Ising model on the hcp lattice, with J₁, J₁′, J₂, J₃, J₄′ and J₅

The infinite hcp lattice consists of the integer points (x, y, z) with x − y ≡ 0 mod 3 for even z and x − y ≡ 1 mod 3 for odd z, with metric R² = x² + xy + y² + 2z². Each site has a spin σ = ±1, and H = Σ J σᵢσⱼ, counting each pair once, with couplings labelled by symmetry class.

class | R² | example | pairs per site
1 | 3 | (0,0,0) to (1,1,0), Δz = 0 | 3
1′ | 3 | (0,0,0) to (1,0,1), Δz = ±1 | 3
2 | 6 | (0,0,0) to (0,2,1) | 3
3 | 8 | (0,0,0) to (0,0,2) | 1
4′ | 9 | (0,0,0) to (3,0,0), Δz = 0 | 3
5 | 11 | (0,0,0) to (1,1,2) | 6

Bound the ground-state energy per site, E₀, for (J₁, J₁′, J₂, J₃, J₄′, J₅) = (3, 1, −1, 1, −1, 1), (12, 10, 1, 2, −2, 1), (−12, −4, 5, −9, 9, −1) and (12, −13, −4, 3, 4, 4).

With spatial averages C = ⟨σᵢσⱼ⟩, the energy per site is E = 3J₁C₁ + 3J₁′C₁′ + 3J₂C₂ + J₃C₃ + 3J₄′C₄′ + 6J₅C₅. An inequality that holds in every state of a small cluster can be averaged over all the cluster's symmetry images. That makes it a linear constraint on these moments in any configuration, periodic or not. Below, a, b, c, … are the values on a cluster's sites, in order, and brackets give the classes of their pairs. Each step adds a constraint that the last optimum violates, and minimizes E again. The steps were picked from a wider search, with the final certificate known.

For (3, 1, −1, 1, −1, 1), E = 9C₁ + 3C₁′ − 3C₂ + C₃ − 3C₄′ + 6C₅. Term by term, E ≥ −25 at the moments (C₁, C₁′, C₂, C₃, C₄′, C₅) = (−1, −1, 1, −1, 1, −1).
On the right triangle a (0,0,0), b (3,0,0), c (1,0,1) [ac in class 1′; bc in 2; ab in 4′], ⟨(a−b+c)²⟩ = 3 + 2C₁′ − 2C₂ − 2C₄′ ≥ 1, as the sum is odd, so L₁ = 1 + C₁′ − C₂ − C₄′ ≥ 0. It was −2 at the last optimum; now linear programming gives E ≥ −19 at (−1, −1, 1, −1, −1, −1).
On the triangle a (0,0,0), b (−1,2,0), c (1,1,2) [ab in 1; ac, bc in 5], (a+b+c)² ≥ 1 gives L₂ = 1 + C₁ + 2C₅ ≥ 0. It was −2; now E ≥ −13 at (−1, −1, 1, −1, −1, 0).
On (0,0,0), (1,1,0), (−1,2,0) [all pairs in class 1], (a+b+c)² ≥ 1 gives L₃ = 1 + 3C₁ ≥ 0. It was −2; now E ≥ −9 at (−1/3, −1, 1, −1, −1, −1/3).
On (0,0,0), (1,1,0), (0,0,2) [ab in 1; ac in 3; bc in 5], (a+b+c)² ≥ 1 gives L₄ = 1 + C₁ + C₃ + C₅ ≥ 0. It was −2/3; now E ≥ −25/3 at (−1/3, −1, 1, −1/3, −1, −1/3).
On a (0,0,0), b (1,1,0), c (−1,2,0), d (0,0,2), e (1,1,2) [ab, ac, bc, de in 1; ad, be in 3; ae, bd, cd, ce in 5], ⟨(a+b+c+d+e)²⟩ = 5 + 8C₁ + 4C₃ + 8C₅ ≥ 1, so L₅ = 1 + 2C₁ + C₃ + 2C₅ ≥ 0. It was −2/3; now E ≥ −23/3 at (−1/3, −1, 1, 1/3, −1, −1/3).
The certificate is E + 23/3 = 3L₁ + 2L₂ + (5/3)L₃ + L₅, in which no term is negative. From above, a search of periodic cells suggests σ = −1 only where 4x + 3z ≡ 0, 1, 2, 5, 6, 11 mod 12 (12-site cell). Per cell 24 of 36, 18 of 36, 18 of 36, 4 of 12, 0 of 36 and 48 of 72 pairs are antiparallel, and the moments are (−1/3, 0, 0, 1/3, 1, −1/3), so E₀ = −23/3.
Relative to the ordering energy (a uniformly random configuration’s energy minus this one’s), 23/3, the gap went 226%, 148%, 70%, 17%, 8.7%, 0, and dropping one constraint reopens it to 78% (L₁), 17% (L₂), 43% (L₃) or 8.7% (L₅). The simpler choice of σ = −1 only where x + y ≡ 0 mod 2 (4-site cell, B19 order) has moments (−1/3, −1/3, 1, 1, −1/3, −1/3), so the certificate's nonzero term is L₅ = 2/3, and it lies 2/3 above the lower bound.

For (12, 10, 1, 2, −2, 1), E = 36C₁ + 30C₁′ + 3C₂ + 2C₃ − 6C₄′ + 6C₅. With L₁ to L₅, E ≥ −157/3 at (−1/3, −1, −1, 1/3, 1, −1/3).
On (0,0,0), (1,0,1), (1,1,2) [ab, bc in 1′; ac in 5], (a+b+c)² ≥ 1 gives L₆ = 1 + 2C₁′ + C₅ ≥ 0. It was −4/3; now E ≥ −47 at (−1/3, −1, −1, −1, 1, 1).
On (0,0,0), (1,0,1), (0,0,2) [ab, bc in 1′; ac in 3], (a+b+c)² ≥ 1 gives L₇ = 1 + 2C₁′ + C₃ ≥ 0. It was −2; now E ≥ −43 at (−1/3, −1, −1, 1, 1, 1).
On (0,0,0), (1,1,0), (0,2,1) [ab in 1; bc in 1′; ac in 2], (a+b+c)² ≥ 1 gives L₈ = 1 + C₁ + C₁′ + C₂ ≥ 0. It was −4/3; now E ≥ −284/9 at (−1/3, −4/9, −2/9, −1/9, 7/9, −1/9).
On a (0,0,0), b (1,1,0), c (−1,2,0), d (1,0,1), e (0,2,1) [ab, ac, bc, de in 1; ad, bd, be, ce in 1′; ae, cd in 2], ⟨(a+b+c+d+e)²⟩ = 5 + 8C₁ + 8C₁′ + 4C₂ ≥ 1, so L₉ = 1 + 2C₁ + 2C₁′ + C₂ ≥ 0. It was −7/9; now E ≥ −221/9 at (−1/3, −4/9, 5/9, −1/9, 0, −1/9).
On a (2,−1,0), b (0,0,0), c (1,1,0), d (1,0,1), e (0,0,2), f (1,1,2) [ab, ac, bc, ef in 1; ad, bd, cd, de, df in 1′; be, cf in 3; ae, af, bf, ce in 5], ⟨(2a+b+c+d+e+f)²⟩ = 9 + 12C₁ + 12C₁′ + 4C₃ + 12C₅ ≥ 1, so L₁₀ = 2 + 3C₁ + 3C₁′ + C₃ + 3C₅ ≥ 0. It was −7/9; now E ≥ −23 at (−1/3, −3/5, 13/15, 1/5, −7/15, 1/5).
The certificate is E + 23 = 6L₁ + 4L₃ + 9L₉ + 2L₁₀. Take σ = −1 only where y + 2z ≡ 0, 1 mod 4 (8-site cell). Per cell 16 of 24, 16 of 24, 8 of 24, 0 of 8, 8 of 24 and 32 of 48 pairs are antiparallel, and the moments are (−1/3, −1/3, 1/3, 1, 1/3, −1/3), so E₀ = −23.
Relative to the ordering energy, 23, the gap went 128%, 104%, 87%, 37%, 6.8%, 0, and dropping one constraint reopens it to 41% (L₁), 35% (L₃), 37% (L₉) or 6.8% (L₁₀). The simpler choice of σ = −1 only where 2x + 3z ≡ 0, 1, 5 mod 6 (6-site cell) has moments (−1/3, −1/9, −1/9, 1, 1, −1/3), so the certificate's nonzero term is L₁₀ = 2/3, and it lies 2·(2/3) = 4/3 above the lower bound.

For (−12, −4, 5, −9, 9, −1), E = −36C₁ − 12C₁′ + 15C₂ − 9C₃ + 27C₄′ − 6C₅. With L₁ to L₁₀, E ≥ −105 at (1, 1, −1, 1, −1, 1).
On (0,0,0), (3,0,0), (1,1,0) [ac, bc in 1; ab in 4′], (a+b−c)² ≥ 1 gives L₁₁ = 1 − 2C₁ + C₄′ ≥ 0. It was −2; now E ≥ −69 at (0, 1, −1, 1, −1, 1).
On the sites of L₈, (a−b+c)² ≥ 1 gives L₁₂ = 1 − C₁ − C₁′ + C₂ ≥ 0. It was −1; now E ≥ −57 at (0, 0, −1, 1, −1, 1).
On (0,0,0), (3,0,0), (0,3,0) [all pairs in class 4′], (a+b+c)² ≥ 1 gives L₁₃ = 1 + 3C₄′ ≥ 0. It was −2; now E ≥ −47 at (1/3, −1/3, −1, 1, −1/3, 1).
On (0,2,−1), (0,0,0), (1,0,1) [bc in 1′; ab in 2; ac in 5], (a+b−c)² ≥ 1 gives L₁₄ = 1 − C₁′ + C₂ − C₅ ≥ 0. It was −2/3; now E ≥ −43 at (1/3, −1/3, −1, 1, −1/3, 1/3).
On the sites of L₁, (a+b+c)² ≥ 1 gives L₁₅ = 1 + C₁′ + C₂ + C₄′ ≥ 0. It was −2/3; now E ≥ −42 at (1/3, 0, −2/3, 1, −1/3, 1/3).
On a (2,−1,0), b (0,0,0), c (3,0,0), d (1,0,1), e (2,1,1), f (0,2,1) [ab, ac, de, df, ef in 1; ad, bd, ce in 1′; ae, bf, cd in 2; af, be, cf in a further class 4, with R² = 9; bc in 4′], ⟨(b+2c+d+f−a−e)²⟩ = 9 − 8C₁ − 4C₁′ + 8C₂ + 4C₄′ ≥ 1, so L₁₆ = 2 − 2C₁ − C₁′ + 2C₂ + C₄′ ≥ 0. It was −1/3; now E ≥ −41 at (1/3, 1/3, −1/3, 1, −1/3, 1/3).
On a (0,0,0), b (0,3,0), c (−1,1,1), d (0,2,1), e (1,1,2) [cd in 1; ac, bd, de in 1′; ad, ce in 2; bc in 4; ab in 4′; ae, be in 5], ⟨(a+b−c+d−e)²⟩ = 5 − 2C₁ − 2C₁′ + 4C₂ + 2C₄′ − 4C₅ − 2C₄ ≥ 1, so 2 − C₁ − C₁′ + 2C₂ + C₄′ − 2C₅ − C₄ ≥ 0. On a (0,0,0), b (3,0,0), c (0,3,0), d (1,0,1), e (1,1,2) [ad, de in 1′; bd in 2; cd in 4; ab, ac, bc in 4′; ae, be, ce in 5], ⟨(a+b+c+d−e)²⟩ = 5 + 2C₂ + 6C₄′ − 6C₅ + 2C₄ ≥ 1, so 2 + C₂ + 3C₄′ − 3C₅ + C₄ ≥ 0. Adding these two cancels C₄ and leaves L₁₇ = 4 − C₁ − C₁′ + 3C₂ + 4C₄′ − 5C₅ ≥ 0. It was −2/3; now E ≥ −201/5 at (1/3, 1/3, −1/3, 1, −1/3, 1/5).
On the sites of L₄, (b+c−a)² ≥ 1 gives L₁₈ = 1 − C₁ − C₃ + C₅ ≥ 0. It was −2/15; now E ≥ −40 at (1/3, 2/3, 0, 1, −1/3, 1/3).
The certificate is E + 40 = (45/4)L₁₁ + (21/2)L₁₂ + (13/4)L₁₃ + (3/2)L₁₇ + (3/2)L₁₈ + (15/2)(1 − C₃). Take σ = −1 only where x − y ≡ 0, 1, 3, 4 mod 12 (8-site cell). Per cell 8 of 24, 4 of 24, 12 of 24, 0 of 8, 16 of 24 and 16 of 48 pairs are antiparallel, which matches the optimum, so E₀ = −40.
Relative to the ordering energy, 40, the gap went 163%, 73%, 43%, 18%, 7.5%, 5.0%, 2.5%, 0.50%, 0, and dropping one constraint reopens it to 33% (L₁₁), 0.83% (L₁₂), 13% (L₁₃), 2.5% (L₁₇) or 0.50% (L₁₈). For general couplings the multipliers are (−6J₁ − 9J₁′ − 15J₂ − 12J₅)/4 on L₁₁, (−9J₁′ − 3J₂)/2 on L₁₂, (2J₁ − 5J₁′ − 3J₂ + 4J₄′ + 4J₅)/4 on L₁₃, (3J₁′ + 3J₂)/2 on L₁₇, (15J₁′ + 15J₂ + 12J₅)/2 on L₁₈ and (−15J₁′ − 15J₂ − 2J₃ − 12J₅)/2 on (1 − C₃). Varying J₅ alone, the proof holds for −5/4 ≤ J₅ ≤ 1/4.

For (12, −13, −4, 3, 4, 4), E = 36C₁ − 39C₁′ − 12C₂ + 3C₃ + 12C₄′ + 24C₅. With L₁ to L₁₈, E ≥ −74 at (−1/3, 1, 1, 1/3, −1/3, −1/3).
On a (2,−1,0), b (0,0,0), c (3,0,0), d (1,1,0), e (−1,2,0), f (2,2,0), g (0,3,0), k (1,0,1), l (2,1,1), m (0,2,1), o (1,1,2), add these lines, whose means follow the arrows:
  4(ab + ac + be + cf + eg + fg) + 3(ad + bd + cd + de + df + dg) + kl + km + lm → 45C₁
  −3(dk + dl + dm + ko + lo + mo) − 4(ak + bk + cl + em + fl + gm) → −42C₁′
  −2(al + bm + ck + ek + fm + gl) → −12C₂
  3do → 3C₃
  2(ae + af + bc + bg + cg + ef) → 12C₄′
  3(ao + bo + co + eo + fo + go) → 18C₅
Over 2¹¹ states the least sum is −24, so L₁₉ = 8 + 15C₁ − 14C₁′ − 4C₂ + C₃ + 4C₄′ + 6C₅ ≥ 0. It was −18; now E ≥ −660/19 at (17/19, 1, 1, −17/19, 15/19, −18/19).
On a (2,−1,0), b (0,0,0), c (3,0,0), d (1,1,0), e (−1,2,0), f (2,2,0), g (0,3,0), k (3,−1,1), l (1,0,1), m (−1,1,1), o (2,1,1), p (0,2,1), r (1,3,1), s (1,1,2), add:
  6(ab + ac + be + cf + eg + fg) + 3(ad + bd + cd + de + df + dg + lo + lp + op) + kl + ko + lm + mp + or + pr → 69C₁
  −3(dl + do + dp) − 6(al + bl + co + ep + fo + gp + ls + os + ps) → −63C₁′
  −(ks + ms + rs) − 3(ao + bp + cl + el + fp + go) → −21C₂
  3ds → 3C₃
  3(ae + af + bc + bg + cg + ef) + kp + lr + mo → 21C₄′
  6(as + bs + cs + es + fs + gs) → 36C₅
Over 2¹⁴ states the least sum is −39, so L₂₀ = 13 + 23C₁ − 21C₁′ − 7C₂ + C₃ + 7C₄′ + 12C₅ ≥ 0. It was −22/19; now E ≥ −33 at (14/15, 1, 1, −14/15, 13/15, −29/30).
On a (2,−1,0), b (0,0,0), c (3,0,0), d (1,1,0), e (−1,2,0), f (2,2,0), g (0,3,0), k (1,0,1), l (2,1,1), m (0,2,1), o (2,−1,2), p (0,0,2), r (3,0,2), s (1,1,2), t (−1,2,2), u (2,2,2), v (0,3,2), add:
  4(ad + bd + cd + de + df + dg + os + ps + rs + st + su + sv) + 3(ab + cf + eg + op + ru + tv) + 2(ac + be + fg + kl + km + lm + or + pt + uv) → 84C₁
  −6(ak + bk + cl + em + fl + gm + ko + kp + lr + lu + mt + mv) − 8(dk + dl + dm + ks + ls + ms) → −120C₁′
  −2(al + bm + ck + ek + fm + gl + kr + kt + lo + lv + mp + mu) → −24C₂
  12ds + 2(ao + bp + cr + et + fu + gv) → 24C₃
  2(ae + af + bc + bg + cg + ef + ot + ou + pr + pv + rv + tu) → 24C₄′
  4(as + bs + cs + do + dp + dr + dt + du + dv + es + fs + gs) + 3(ap + bo + cu + ev + fr + gt) + 2(ar + bt + co + ep + fv + gu) → 78C₅
Over 2¹⁷ states the least sum is −54, so L₂₁ = 9 + 14C₁ − 20C₁′ − 4C₂ + 4C₃ + 4C₄′ + 13C₅ ≥ 0. It was −443/30; now E ≥ −2330/97 at (1/3, 61/97, 1, 221/291, −1/3, 9/97).
On a cluster of 17 sites, optimized weights (not listed), checked on all 2¹⁷ states, give L₂₂ = 244 + 273C₁ − 474C₁′ − 132C₂ + 55C₃ + 132C₄′ + 366C₅ ≥ 0. It was −18436/291; now E ≥ −27977/1241 at (−242/3723, 503/3723, 1, −330/1241, −1/3, 17/219).
On the sites of L₂₀, add:
  6(ab + ac + ad + bd + be + cd + cf + de + df + dg + eg + fg) + 3(lo + lp + op) + kl + ko + lm + mp + or + pr → 87C₁
  −3(ls + os + ps) − 6(al + bl + co + dl + do + dp + ep + fo + gp) → −63C₁′
  −(dk + dm + dr) − 3(ao + bp + cl + el + fp + go) → −21C₂
  3ds → 3C₃
  3(ae + af + bc + bg + cg + ef) + kp + lr + mo → 21C₄′
  3(as + bs + cs + es + fs + gs) → 18C₅
Over 2¹⁴ states the least sum is −39, so L₂₃ = 13 + 29C₁ − 21C₁′ − 7C₂ + C₃ + 7C₄′ + 6C₅ ≥ 0. It was −1062/1241; now E ≥ −1055/47 at (−23/141, 50/141, 101/141, 33/47, 30/47, −23/141).
The certificate is E + 1055/47 = (133/752)L₁₉ + (265/282)L₂₀ + (11/188)L₂₁ + (21/752)L₂₂ + (16/141)L₂₃. Take σ = +1 only where 2x − 4y + 7z ≡ 0, 1, 2, 3, 6, 11 mod 14 (14-site cell). Per cell 24 of 42, 12 of 42, 24 of 42, 0 of 14, 24 of 42 and 48 of 84 pairs are antiparallel, and the moments are (−1/7, 3/7, −1/7, 1, −1/7, −1/7), so −1055/47 ≤ E₀ ≤ −156/7. The gap, (11/188)·(4/7) + (21/752)·(32/7) = 53/329, comes from L₂₁ = 4/7 and L₂₂ = 32/7. The search did not close it.
Relative to the ordering energy, 156/7, the gap went 232%, 56%, 48%, 7.8%, 1.2%, 0.72%, and dropping one constraint widens it to 0.83% (L₁₉), 4.3% (L₂₀), 1.0% (L₂₁), 7.8% (L₂₂) or 1.2% (L₂₃). The simpler choice of σ = −1 only where x + y + z ≡ 0 mod 2 (4-site cell) has moments (−1/3, 1/3, −1, 1, −1/3, −1/3), so the certificate's nonzero term is L₂₂ = 16, and it lies (21/752)·16 = 21/47 above the lower bound.

The searches whose results were kept took 3 s.